Young-diagram inequalities for the SU(3) triangular tube

For each n ∈ ℤ, the sites aₙ, bₙ and cₙ have three states (colours), P swaps two sites, and

H = Σₙ [2 [P(aₙ, aₙ₊₁) + P(bₙ, bₙ₊₁) + P(cₙ, cₙ₊₁)] − P(aₙ, bₙ) − P(bₙ, cₙ) − P(aₙ, cₙ)].

Bound the ground-state energy per cell, e, in exact rationals.

Bounds and percentage ranges are rounded outwards (lower ends down, upper ends up), but values after ≈ are rounded to the nearest. The gap and percentages come from the printed bounds.

Averaged over n, let x = ⟨P(aₙ, aₙ₊₁) + P(bₙ, bₙ₊₁) + P(cₙ, cₙ₊₁)⟩/3 and y = ⟨P(aₙ, bₙ) + P(aₙ, cₙ) + P(bₙ, cₙ)⟩/3, so that e = 6x − 3y. A block here is two groups of sites, with one coupling inside each and one between them. The sum P(A) of all swaps in a group equals Σ(column − row) over the boxes of its Young diagram, which has at most three rows and is written by row lengths. The swaps across are P(A; B) = P(A ∪ B) − P(A) − P(B), and α⊗β → γ gives the diagrams of A, B and A ∪ B. A block's lowest level, averaged over its images under the lattice's symmetries, is a linear inequality on the means, and a linear program combines these.

Single bonds give x ≥ −1 and y ≤ 1, so e ≥ −6 − 3 = −9. Such blocks of three, four, five or six gain nothing in x and y alone.

All two-group blocks of up to six among seven consecutive sites (ordered a₁, b₁, c₁, a₂, …), with 5 unknowns, stay at −9.

From above, take products of antisymmetrized blocks. A swap is −1 inside one, and between blocks its mean is the chance of equal colours. Periods of 1, 2, 3 and 4 cells were searched.
- Single sites, repeated every two cells: give colour 1 to a₁, b₁, c₁ and colour 2 to a₂, b₂, c₂. Then x = 0 and y = 1, so e ≤ −3.
- Pairs, repeated every three cells: antisymmetrize a₂a₃ in colours {1, 2}, b₂b₃ in colours {1, 2} and c₂c₃ in colours {1, 2}; give colour 3 to a₁, b₁, c₁. Then x = (6×0 − 3×1)/9 = −1/3 and y = (3×1 + 6×1/2)/9 = 2/3, so e ≤ −4.
- Up to three sites, repeated every three cells: antisymmetrize a₁a₂a₃ in a singlet, b₁b₂b₃ in a singlet and c₁c₂c₃ in a singlet. Then x = (−6×1 + 3×1/3)/9 = −5/9 and y = 1/3, so e ≤ −13/3 ≈ −4.3333.

Numerically, weighted clusters of 9 sites certify e ≥ −7.359 (3 s for the best cluster tried), and a matrix-product state of bond dimension 32 certifies e ≤ −5.727 (4 s). The gap between the rational bounds −9 and −13/3 is 4.67, about 69% of the best upper bound's depth below the infinite-temperature energy of 1. By the numerical bounds, the rational lower bound's own error is 35 to 71% of that gap.

The matrix-product state has x = −0.578 and y = 0.753 (uncertified). Its excess over −9, which includes its own error, is the sum of each inequality's slack times its multiplier:

inequality | slack | multiplier | product
x ≥ −1 | 0.422 | 6 | 2.532
y ≤ 1 | 0.247 | 3 | 0.741

These products, from the rounded means, add up to 3.273.